Cluster expansion of a lattice gas on the triangular lattice: how to share the energy among clusters

The infinite triangular lattice consists of the integer points (x, y), with metric R² = x² + xy + y². Each site has an occupation n = 0 or 1, and H = Σ V nᵢnⱼ + Σ W nᵢnⱼnₖ − Σ μ nᵢ, counting each pair once, with couplings labelled by symmetry class. W₁ acts on every image of the equilateral triangle (0,0), (1,0), (0,1) (2 per site). W₂ acts on every image of the triangle (0,0), (1,0), (1,1) (6 per site).

class | R² | example | pairs per site
1 | 1 | (0,0) to (1,0) | 3
2 | 3 | (0,0) to (1,1) | 3

Bound the ground-state energy per site, E₀, for (V₁, V₂, W₁, W₂, μ) = (6, 1, −3, 1, 17), (12, 3, 6, −1, 18) and (6, −1, 3, 1, 13).

With spatial averages θ = ⟨n⟩, P = ⟨nᵢnⱼ⟩ and T = ⟨nᵢnⱼnₖ⟩, the energy per site is E = 3V₁P₁ + 3V₂P₂ + 2W₁T₁ + 6W₂T₂ − μθ. If a cluster's energy ε averages to E over its symmetry images, then E₀ ≥ min ε. Equal shares divide each coefficient by the number of such terms in the cluster. Optimized shares, from a linear program, move weight between terms that are congruent under the lattice's symmetries. Consistent marginals also allow differences of congruent products that are not in H, which average to zero too. Every bound is checked exactly on all states. The clusters need not be nested, and a site's letter also stands for its value.

sites | cluster | terms in θ, P₁, P₂, T₁, T₂ | states up to symmetry
7 | a (1,0), b (2,0), c (0,1), d (1,1), e (2,1), f (0,2), g (1,2) | 7, 12, 6, 6, 12 | 26
8 | a (1,−1), b (0,0), c (1,0), d (2,0), e (−1,1), f (0,1), g (1,1), k (0,2) | 8, 13, 7, 6, 12 | 84
10 | a (1,−1), b (2,−1), c (0,0), d (1,0), e (2,0), f (0,1), g (1,1), k (2,1), l (0,2), m (1,2) | 10, 19, 11, 10, 22 | 312
12 | a (0,−1), b (1,−1), c (2,−1), d (−1,0), e (0,0), f (1,0), g (2,0), k (−1,1), l (0,1), m (1,1), o (−1,2), p (0,2) | 12, 24, 15, 13, 30 | 752

The 7-site cluster can be checked by hand. The table below lists its states up to symmetry, with their sums of the terms in θ, P₁, P₂, T₁, T₂, and their energies.
For (6, 1, −3, 1, 17), equal shares for (θ, P₁, P₂, T₁, T₂) are (−17/7, 3/2, 1/2, −1, 1/2), which gives ε₁ ≥ −81/14. Adding (11/42)(a + b + c + e + f + g) − (11/7)d − (1/6)(ab + ac + be + cf + eg + fg) + (1/6)(ad + bd + cd + de + df + dg), which averages to 0, gives ε₁′ ≥ −5.
For (12, 3, 6, −1, 18), equal shares are (−18/7, 3, 3/2, 2, −1/2), which gives ε₂ ≥ −36/7. Adding (9/28)(a + b + c + e + f + g) − (27/14)d, which averages to 0, gives ε₂′ ≥ −9/2.
For (6, −1, 3, 1, 13), equal shares are (−13/7, 3/2, −1/2, 1, 1/2), which gives ε₃ ≥ −99/14. Adding (73/126)(a + b + c + e + f + g) − (73/21)d, which averages to 0, gives ε₃′ ≥ −16/3.

abcdefg | sums of its terms | 14ε₁ | 6ε₁′ | 14ε₂ | 4ε₂′ | 14ε₃ | 18ε₃′
0000000 | 0, 0, 0, 0, 0 | 0 | 0 | 0 | 0 | 0 | 0
0000001 | 1, 0, 0, 0, 0 | −34 | −13 | −36 | −9 | −26 | −23
0000011 | 2, 1, 0, 0, 0 | −47 | −18 | −30 | −6 | −31 | −19
0000110 | 2, 0, 1, 0, 0 | −61 | −23 | −51 | −12 | −59 | −55
0000111 | 3, 2, 1, 0, 1 | −46 | −17 | −10 | 1 | −36 | −15
0001000 | 1, 0, 0, 0, 0 | −34 | −24 | −36 | −18 | −26 | −96
0001001 | 2, 1, 0, 0, 0 | −47 | −27 | −30 | −15 | −31 | −92
0001011 | 3, 3, 0, 1, 0 | −53 | −28 | 46 | 8 | −1 | −43
0001110 | 3, 2, 1, 0, 1 | −46 | −24 | −10 | −8 | −36 | −88
0001111 | 4, 5, 1, 2, 2 | −38 | −20 | 129 | 33 | 36 | 15
0010100 | 2, 0, 0, 0, 0 | −68 | −26 | −72 | −18 | −52 | −46
0010101 | 3, 1, 1, 0, 0 | −74 | −28 | −45 | −9 | −64 | −51
0010111 | 4, 3, 2, 0, 2 | −45 | −16 | 10 | 8 | −41 | −11
0011100 | 3, 2, 0, 0, 0 | −60 | −30 | −24 | −12 | −36 | −88
0011101 | 4, 4, 1, 1, 1 | −52 | −25 | 66 | 15 | −6 | −39
0011111 | 5, 7, 2, 3, 4 | −23 | −12 | 212 | 58 | 73 | 73
0110001 | 3, 0, 3, 0, 0 | −81 | −30 | −45 | −9 | −99 | −96
0110011 | 4, 2, 3, 0, 1 | −66 | −24 | −4 | 4 | −76 | −56
0110110 | 4, 2, 2, 0, 0 | −80 | −30 | −18 | 0 | −76 | −56
0110111 | 5, 4, 4, 0, 3 | −37 | −12 | 51 | 21 | −53 | −16
0111001 | 4, 3, 3, 0, 3 | −31 | −15 | 24 | 3 | −41 | −84
0111011 | 5, 6, 3, 2, 4 | −23 | −11 | 163 | 44 | 31 | 19
0111110 | 5, 6, 2, 2, 2 | −44 | −20 | 156 | 42 | 24 | 10
0111111 | 6, 9, 4, 4, 7 | 6 | 2 | 309 | 87 | 110 | 131
1110111 | 6, 6, 6, 0, 6 | 6 | 6 | 120 | 42 | −30 | 24
1111111 | 7, 12, 6, 6, 12 | 56 | 24 | 462 | 132 | 196 | 252

For (6, 1, −3, 1, 17), take particles only where y ≡ 0 mod 2 (2-site cell). Its moments (θ, P₁, P₂, T₁, T₂) are (1/2, 1/6, 1/6, 0, 0), so E₀ ≤ −5. The table gives a lowest state of each cluster under equal shares, and its lower bounds. Gaps, in brackets, are relative to the ordering energy (a uniformly random configuration’s energy minus this one’s), −13/4 + 5 = 7/4. Consistent marginals gain nothing over optimized shares on these clusters.

sites | lowest state | equal | optimized
7 | 0110001 | −81/14 (45%) | −5
8 | 10011001 | −107/14 (151%) | −5
10 | 0110000110 | −344/55 (72%) | −5
12 | 101100100011 | −25/4 (71%) | −5

So E₀ = −5. On 7 sites equal shares pick 0110001, which, averaged over the cluster's symmetries, gives ⟨d⟩ = 0 but ⟨a⟩ = 1/2, although these are congruent.

For (12, 3, 6, −1, 18), take particles only at (0,0), with periods (2,0), (0,2) (4-site 2×2 cell). Its moments are (1/4, 0, 0, 0, 0), so E₀ ≤ −9/2. Gaps, in brackets, are relative to the ordering energy, 3 + 9/2 = 15/2. Consistent marginals gain nothing over optimized shares on these clusters.

sites | lowest state | equal | optimized
7 | 0010100 | −36/7 (8.6%) | −9/2
8 | 01010001 | −27/4 (30%) | −9/2
10 | 0110000110 | −306/55 (14%) | −9/2
12 | 001100000110 | −24/5 (4.0%) | −9/2

So E₀ = −9/2.

For (6, −1, 3, 1, 13), take particles only where x − y ≡ 0 mod 3 (3-site √3×√3 cell). Its moments are (1/3, 0, 1/3, 0, 0), so E₀ ≤ −16/3. Gaps, in brackets, are relative to the ordering energy, −5/4 + 16/3 = 49/12. Consistent marginals gain nothing over optimized shares on these clusters.

sites | lowest state | equal | optimized
7 | 0110001 | −99/14 (43%) | −16/3
8 | 10011001 | −103/14 (50%) | −16/3
10 | 1000110001 | −361/55 (30%) | −16/3
12 | 001110000110 | −17/3 (8.2%) | −16/3

So E₀ = −16/3.

The linear programs for the two largest clusters took 0.2 s on 10 sites and 0.6 s on 12 sites.